Combining N-representability conditions on a budget: two C–N π bonds and one lone pair of Cu(CN)₄⁻

Cu(CN)₄⁻, tetrahedral at the metal. Bond lengths in Å: C4–N5 1.17. We keep 6 electrons in 5 atom-centred combinations of RHF/6-31G orbitals, and freeze the other 76. They are 1 = sp(N5), 2 = p(C4), 3 = p(N5), 4 = p′(C4), 5 = p′(N5).

H = Σ h_pq E_pq + ½ Σ (pq|rs)(E_pq E_rs − δ_qr E_ps), where E_pq = a_p†a_q + b_p†b_q, and a and b annihilate up and down electrons. Our bounds are for this finite model, defined by these rounded integrals, with h_pq = h_qp, (pq|rs) = (qp|rs) = (rs|pq) and all others zero. All energies are in millihartree.
h11 = −3079, h22 = −2088, h33 = −2935, h44 = −2086, h55 = −2921, h14 = −7, h15 = −10, h23 = −142, h45 = −125
(11|11) = 762, (11|22) = 313, (11|33) = 659, (11|44) = 311, (11|55) = 656, (22|22) = 624, (22|33) = 366, (22|44) = 555, (22|55) = 357, (33|33) = 742, (33|44) = 355, (33|55) = 662, (44|44) = 616, (44|55) = 364, (55|55) = 735
(12|12) = 3, (13|13) = 95, (14|14) = 4, (15|15) = 95, (23|23) = 6, (24|24) = 32, (25|25) = 1, (34|34) = 1, (35|35) = 38, (45|45) = 6
(11|14) = 2, (11|15) = 5, (11|23) = −20, (11|45) = −24, (22|15) = 1, (22|23) = −10, (22|45) = −12, (33|14) = 2, (33|15) = 3, (33|23) = −15, (33|45) = −18, (44|15) = 2, (44|23) = −9, (44|45) = −13, (55|14) = 2, (55|15) = 2, (55|23) = −14, (55|45) = −19
(12|13) = −9, (13|24) = 1, (13|34) = −1, (13|35) = −1, (14|15) = −10, (23|45) = 4, (24|35) = 5, (25|34) = 1, (25|35) = −1, (34|35) = −1

What is the best lower bound on the energy E of the lowest singlet that we can find, if the conditions that we add to P, Q and G may cost 400 in all? The variational 2-RDM (two-electron reduced density matrix) lower bound, or bootstrap, is a semidefinite program. Its unknowns are the one- and two-body moments (expectation values), and it minimizes ⟨H⟩ under conditions that the true state meets. The moments that it finds, the minimizer, need not be those of any state. They can be taken real, and averaged over spin rotations and the changes of orbitals' signs that leave H unchanged. We start with the sum rules ⟨N⟩ = 6, ⟨E_pq N⟩ = 6⟨E_pq⟩ and ⟨S²⟩ = 0, and with ⟨O†O⟩ ≥ 0 for every O that removes two electrons (the P condition), adds two (Q) or moves one (G).

For orbital 1, say, α1 = a1†a1, β1 = b1†b1, α1′ = 1 − α1, n1 = E11, m1 = 2 − n1, q1 = n1 − 1, S1 is its spin, and z1 and s1 project on zero and single occupation. A configuration lists the number of electrons in each orbital. The upper bound comes from a trial state, here the lowest singlet eigenvector, at −9713.095. Its main configurations, with their weights rounded down, are 21111 40.8%, 20211 13.8%, 21102 12.9%, 21120 8.4%, 22011 7.6%, 20220 7.1%. Numbers are computed in floating point unless they are called proved. Proved bounds are rounded outwards. Unproved energies and gains can be off by 1 in their last digit, as we round them so that they add up. Working uses the printed numbers, an expectation value given without working uses the unrounded moments, and a 0 may be a small number rounded.

P, Q and G give −9716.302, which leaves a gap of 3.207. We show a few of the moments, rounded, in units of 10⁻⁴. We mostly pick ones that differ a lot from the trial state's, or that a test below depends on.
moment | meaning | trial state | minimizer
s2 | p(C4) singly occupied | 6231 | 6328
s4 | p′(C4) singly occupied | 6246 | 6341
S3·S5 | spin correlation of p(N5) and p′(N5) | 273 | 306
E31² | a pair from sp(N5) to p(N5) | −277 | −298
E51² | a pair from sp(N5) to p′(N5) | −323 | −348
E21E31 | electrons from sp(N5) to p(C4) and from sp(N5) to p(N5) | 411 | 456
E41E51 | electrons from sp(N5) to p′(C4) and from sp(N5) to p′(N5) | 449 | 498
Against the trial state, the minimizer changes the terms of H that move no electrons by −7.56. Among the others, it saves most on moving a pair from sp(N5) to p′(N5) (−0.23), then a pair from sp(N5) to p(N5) (−0.20), then two electrons from p(C4) and p′(C4) to p(N5) and p′(N5) (−0.17).

Erdahl's T1 condition is ⟨O†O + OO†⟩ ≥ 0 for any sum O of products of three annihilators. The three-body terms cancel. T2 is like T1, but for products of a creator followed by two annihilators. The negative eigenvalues of the whole T1 matrix, over spin orbitals, add up to −329 in those units, with most weight on products of the orbitals 223 (14%), 445 (14%), 225 (12%) and 344 (11%). Those of T2 add up to −2038, led by 4†25 (6%), 3†25 (6%), 2†34 (6%) and 5†34 (6%).

To find the numbered tests, we scan thousands of simple inequalities at the minimizer, and pick a few that it breaks, favouring short ones with a large estimated gain.

(1) This tests the amplitude for moving two electrons from sp(N5) to p(C4) and p(N5) with the T1 operators u = a2b2a3, v = a1b1a2 and w = a3a4b4, writing (u,v) for ⟨u†v + vu†⟩.
(u,u) = ⟨α2β2α3 + α2′β2′α3′⟩ = ⟨½ − ½ s2 + ½ q2q3⟩ = 5000 − ½(6328) + ½(−3668) = 2
(v,v) = ⟨α1β1α2 + α1′β1′α2′⟩ = ⟨½ − ½ m1 + ½ q2 + z1 − ½ m1q2⟩ = 5000 − ½(74) + ½(−842) + 36 − ½(8) = 4574
(w,w) = ⟨α3α4β4 + α3′α4′β4′⟩ = ⟨½ − ½ s4 + ½ q3q4⟩ = 5000 − ½(6341) + ½(1111) = 2385
(u,v) = ⟨−a3†b2†b1a1⟩ = ⟨−½ E21E31⟩ = −½(456) = −228
(u,w) = ⟨a4†b4†b2a2⟩ = ⟨½ E42²⟩ = ½(−174) = −87
(v,w) = 0
For O = 20u + v + w, (O,O) = 400(2) + 4574 + 2385 + 40(−228) + 40(−87) + 2(0) = −4841, which is impossible. The trial state gives 3470. Mixing in 4841/8311 ≈ 58% of the trial state would repair it, so alone it can close at most that much of the gap.

(2) This tests the amplitude for moving an electron from p′(C4) to p′(N5) with the T1 operators u = a4b4a5, v = a1b1a4 and w = a1b1a5.
(u,u) = ⟨α4β4α5 + α4′β4′α5′⟩ = ⟨½ − ½ s4 + ½ q4q5⟩ = 5000 − ½(6341) + ½(−3649) = 5
(v,v) = ⟨α1β1α4 + α1′β1′α4′⟩ = ⟨½ − ½ m1 + ½ q4 + z1 − ½ m1q4⟩ = 5000 − ½(74) + ½(−455) + 36 − ½(17) = 4763
(w,w) = ⟨α1β1α5 + α1′β1′α5′⟩ = ⟨½ − ½ m1 + ½ q5 + z1 − ½ m1q5⟩ = 5000 − ½(74) + ½(495) + 36 − ½(62) = 5215.5
(u,v) = ⟨−a5†b4†b1a1⟩ = ⟨−½ E41E51⟩ = −½(498) = −249
(u,w) = ⟨a4†b4†b1a1⟩ = ⟨½ E41²⟩ = ½(−368) = −184
(v,w) = ⟨a5†a4 − a5†a4α1′ − a5†a4β1′⟩ = ⟨½ E54 − ½ E54m1⟩ = ½(9250) − ½(21) = 4614.5
For O = 18u + 2v − w, (O,O) = 324(5) + 4(4763) + 5215.5 + 72(−249) − 36(−184) − 4(4614.5) = −3874.5, which is impossible. The trial state gives 2676.

Braces limit O to some orbitals. Three sets in braces give the orbitals for each of O's three factors. Doublet or quartet limits O to that spin. We can ask that a few orbitals have a positive reduced density matrix, with only the electron numbers and spins that the other orbitals can complete. Its higher moments are new unknowns, shared with any other condition on those orbitals.
A condition's cost is its number of Lagrange multipliers: one for an equation or inequality, and r(r + 1)/2 for each spin block with r rows, which makes 1000 for P, Q and G. Its least eigenvalue is that of its matrix at the current minimizer, in the moments' units, with a row for each distinct product of operators. Its gain is the rise in the bound when we add it and solve again. A density matrix has a row for each allowed state. Higher moments are chosen to make the least eigenvalue as large as possible, even where kept conditions share them.
These are the candidates, each tried on its own. Some come from the tests. The others are of types drawn at random, with any orbitals picked from many choices for a large estimated gain, at this minimizer or at the one with another candidate added.
condition | cost | least eigenvalue | gain
(a) (1) alone | 1 | – | 0.042
(b) quartet T2 on {3,4,5} | 45 | −9.1 | 0.051
(c) (2) for every choice of orbitals | 60 | – | 0.054
(d) density matrix of {2,3,4} | 91 | −3.8 | 0.977
(e) quartet T2 on {1,2,3,4,5}†{2,5}{3,5} | 120 | −9.9 | 0.131
(f) doublet T1 on {2,3}{4,5}{2,3,4,5} | 136 | −19 | 0.141
(g) T1 on {2,3,4,5} | 220 | −33 | 0.157
(h) T1 on {2,4}{3,5}{1,2,3} | 246 | −1.6 | 0.001

Do the gains add? We try some pairs.
conditions | cost | sum of their gains | gain together
(a) and (f) | 137 | 0.183 | 0.141
(a) and (g) | 221 | 0.199 | 0.157
(b) and (f) | 181 | 0.192 | 0.161
(b) and (g) | 265 | 0.208 | 0.182
(c) and (f) | 196 | 0.195 | 0.143
(c) and (g) | 280 | 0.211 | 0.164
(d) and (g) | 311 | 1.134 | 1.195
(e) and (f) | 256 | 0.272 | 0.221
(e) and (g) | 340 | 0.288 | 0.256
(e) and (h) | 366 | 0.132 | 0.131
(f) and (g) | 356 | 0.298 | 0.157
(g) and (h) | 466 | 0.158 | 0.160
Of these pairs, (f) and (g) overlap most, by 0.141. (d) and (g) help each other most, by 0.061.

These are all the combinations that fit the budget and leave no room for another candidate.
conditions | cost | sum of their gains | gain together
(a), (b), (c), (d) and (e) | 317 | 1.255 | 1.408
(a), (b), (c), (d) and (f) | 333 | 1.265 | 1.225
(a), (b), (c), (e) and (f) | 362 | 0.419 | 0.305
(a), (b), (c) and (g) | 326 | 0.304 | 0.183
(a), (b), (c) and (h) | 352 | 0.148 | 0.070
(a), (b), (d), (e) and (f) | 393 | 1.342 | 1.430
(a), (b), (d) and (g) | 357 | 1.227 | 1.384
(a), (b), (d) and (h) | 383 | 1.071 | 1.219
(a), (b), (e) and (g) | 386 | 0.381 | 0.320
(a), (c), (d) and (g) | 372 | 1.230 | 1.236
(a), (c), (d) and (h) | 398 | 1.074 | 1.000
(a), (e) and (h) | 367 | 0.174 | 0.131
(a), (f) and (g) | 357 | 0.340 | 0.157
(a), (f) and (h) | 383 | 0.184 | 0.143
(c), (e) and (g) | 400 | 0.342 | 0.256
We keep (a), (b), (d), (e) and (f). Adding up the separate gains would have made the same choice.

The gap is now 1.777. What is still wrong with the minimizer?
moment | meaning | trial state | minimizer
s4 | p′(C4) singly occupied | 6246 | 6309
z1 | sp(N5) empty | 31 | 38
S1·S5 | spin correlation of sp(N5) and p′(N5) | 0 | 2
S4·S5 | spin correlation of p′(C4) and p′(N5) | −4657 | −4704
E51² | a pair from sp(N5) to p′(N5) | −323 | −362
Against the trial state, the minimizer changes the terms of H that move no electrons by −3.14. Among the others, it saves most on moving a pair from sp(N5) to p′(N5) (−0.36), then a pair from sp(N5) to p(N5) (−0.27), then two electrons from sp(N5) to p′(C4) and p′(N5) (−0.14).

The negative eigenvalues of T1 add up to −119, led by 223 (21%), 445 (13%), 344 (12%) and 225 (10%). Those of T2 add up to −1059, led by 5†34 (5%), 4†25 (4%), 5†45 (4%) and 5†23 (4%).

(3) W = S1·S2 − 3 S1·S5 vanishes unless sp(N5) has an unpaired electron. If only orbital 2 has one too, W ≥ −¾, and if only 5 has, W ≥ −¾. If both have, W is −½ in the quartet and ½ ± ½√13 in the doublets. So, rounding down, W ≥ −(11/8) s1.
⟨(11/8) s1 + S1·S2 − 3 S1·S5⟩ = (11/8)(1) + (−2) − 3(2) ≈ −6.6, which is impossible. The trial state gives 1.2.

(4) The spin of sp(N5) can't pair fully with p(C4) and p(N5) at once. They have spin j ≤ 1, and its product with a spin ½ is at least −(j + 1)/2. So S1·(S2 + S3) ≥ −s1.
⟨s1 + S1·S2 + S1·S3⟩ = 1 + (−2) + (−3) = −4, which is impossible. The trial state gives 0.5.

T2′ extends T2 by letting each of its two squares add its own single annihilators, on any of the same orbitals, to O.
Leaving out each addition in turn would lose 0.000, 0.105, 1.125, 0.205 and 0.022. So (1) could now be dropped. For comparison, P, Q and G would leave 2.418 with all of T1 at a cost of 875, or 0.865 with all of T2′ at a cost of 10455.

For the conditions that we kept, the Lagrange multipliers write H as a constant plus terms with nonnegative expectation values (a sum-of-squares certificate, too long to print). Rounding them and the trial state, checking in exact arithmetic and rounding the result outwards proves −9714.873 ≤ E ≤ −9713.094.
Evaluating the certificate in the trial state shows where the remaining gap is, rounded so as to add up: 0.080 in P, 0.327 in Q, 1.070 in G, 0.130 in quartet T2 on {3,4,5}, 0.055 in the density matrix of {2,3,4}, 0.090 in quartet T2 on {1,2,3,4,5}†{2,5}{3,5} and 0.025 in doublet T1 on {2,3}{4,5}{2,3,4,5}. The other condition has under 0.001.